Bounds on the charge gap of tetramethyleneethane in the Hubbard model

The molecule is C₆H₈, with the SMILES [CH2]C(=C)C([CH2])=C. Its six carbons, numbered in that order, have one π orbital each, and the five bonds are 1–2–3, 4–5, 2–4 and 4–6. The Hamiltonian is H = −t Σ hᵢⱼ + U Σ nᵢ↑nᵢ↓, where hᵢⱼ = Σσ (c†ᵢσ cⱼσ + h.c.) hops along a bond. Here t = 1 and U = 1.5, so energies are in units of t.

E(N) is the lowest energy of this finite lattice model with N π electrons and any spin. We bound Δ = E(7) + E(5) − 2E(6), the model's ionization energy less its electron affinity.

Bounds are rounded outwards (lower ones down, upper ones up, after a tiny safety margin that can shift even round values). Differences and percentages come from the printed numbers.

The Hückel levels are ±2, ±1 and 0 (twice), so six free electrons leave an open shell, with two in the two orbitals at 0. The graph is bipartite, so particle–hole symmetry gives E(7) = E(5) + 1.5.

energy | N = 5 | N = 6 | N = 7 | second difference
free electrons | −6.000 | −6.000 | −6.000 | 0.000
least interaction energy | 0 | 0 | 1.5 | 1.5
best determinant found (upper bounds) | −4.563 | −4.232 | −3.063 | 0.838
Lanczos vector (upper bounds) | −4.757 | −4.410 | −3.257 | 0.806

The Lanczos vectors have spins 1/2, 0 and 1/2. To prove Δ > 0, lower bounds on E(5) and E(7) must add up to more than 2×(−4.410) = −8.820. For each N we minimize ⟨H⟩ over moments for which ⟨A†B⟩ is a positive semidefinite matrix and ⟨A†(Σnᵢ − N)⟩ = 0, averaging over the eight permutations of the atoms that preserve H, and verify the dual solution in interval arithmetic. For N = 5 and 7 every multiplet has a member with total Sᶻ = ½, so that is fixed too. Rung 0 draws A and B from 1, cᵢσ, nᵢ, nᵢ↑nᵢ↓, cᵢ↑cᵢ↓ and the spins Sᵢ, and each later rung adds a family, all together with adjoints, spin-rotated images and i ↔ j.

rung | added | most moments | seconds | E(5) ≥ | E(6) ≥ | E(7) ≥ | Δ ≥ | Δ ≤
0 | – | 62 | 0.4 | −6.001 | −6.001 | −4.501 | −1.682 | 3.988
1 | nᵢ↓cᵢ↑ on the 6 atoms | 86 | 0.4 | −4.985 | −4.706 | −3.485 | 0.350 | 1.398
2 | Sᶻᵢcⱼ↑ + S⁻ᵢcⱼ↓ on the 5 bonds | 140 | 0.5 | −4.901 | −4.499 | −3.401 | 0.518 | 0.984
3 | Sᶻᵢcₖ↑ + S⁻ᵢcₖ↓ on the 6 pairs i, k two bonds apart | 232 | 0.8 | −4.826 | −4.419 | −3.326 | 0.668 | 0.824
4 | c†ᵢσ cⱼσ′ and cᵢσ cⱼσ′ on the 5 bonds | 277 | 1.1 | −4.820 | −4.419 | −3.320 | 0.680 | 0.824
5 | nᵢcⱼ↑ on the 5 bonds | 344 | 1.9 | −4.807 | −4.418 | −3.307 | 0.706 | 0.822
6 | c†ⱼ↓cᵢ↑cᵢ↓ on the 5 bonds | 419 | 2.3 | −4.786 | −4.413 | −3.286 | 0.748 | 0.812
7 | the spin-½ parts of c†cc, one factor per atom, on the 6 connected triples | 685 | 12 | −4.767 | −4.411 | −3.267 | 0.786 | 0.808

Rung 1 is the first to prove Δ > 0. By the last, six electrons are favoured over both 5 and 7 for every chemical potential between −4.410 + 4.767 = 0.357 and −3.267 + 4.410 = 1.143. Rung 3 shows that the determinants' 0.838 is too high. The last brackets on the three energies are 0.010, 0.001 and 0.010 wide, which makes that on Δ 0.022 wide, or 2.7% of the trial states' |Δ|.

Rung 7 gives these bounds when it is told less about the sector.

rung 7 with | E(5) ≥ | E(6) ≥ | E(7) ≥ | Δ ≥ | Δ ≤
no condition on Sᶻ | −4.773 | −4.411 | −3.273 | 0.774 | 0.808
only ⟨Σnᵢ⟩ = N | −4.774 | −4.411 | −3.274 | 0.772 | 0.808

These are some of the last rung's uncertified moments, with the symmetry-averaged trial states' in brackets.

moment | N = 5 | N = 6 | N = 7
⟨n₁⟩ | 0.782 (0.780) | 1.000 (1.000) | 1.218 (1.220)
⟨n₂⟩ | 0.935 (0.939) | 1.000 (1.000) | 1.065 (1.061)
Σ⟨nᵢ↑nᵢ↓⟩ | 0.652 (0.665) | 0.883 (0.883) | 1.652 (1.665)

For other values of U rung 7 gives:

U | E(5) | E(6) | E(7) | Δ ≥ | trial Δ | Δ ≤
1 | [−5.120, −5.115] | [−4.881, −4.880] | [−4.120, −4.115] | 0.520 | 0.530 | 0.532
2 | [−4.466, −4.448] | [−3.996, −3.995] | [−2.466, −2.448] | 1.058 | 1.094 | 1.096
4 | [−3.660, −3.606] | [−2.780, −2.777] | [0.340, 0.394] | 2.234 | 2.342 | 2.348
8 | [−2.969, −2.884] | [−1.610, −1.608] | [5.031, 5.116] | 5.278 | 5.448 | 5.452
16 | [−2.517, −2.456] | [−0.841, −0.840] | [13.483, 13.544] | 12.646 | 12.768 | 12.770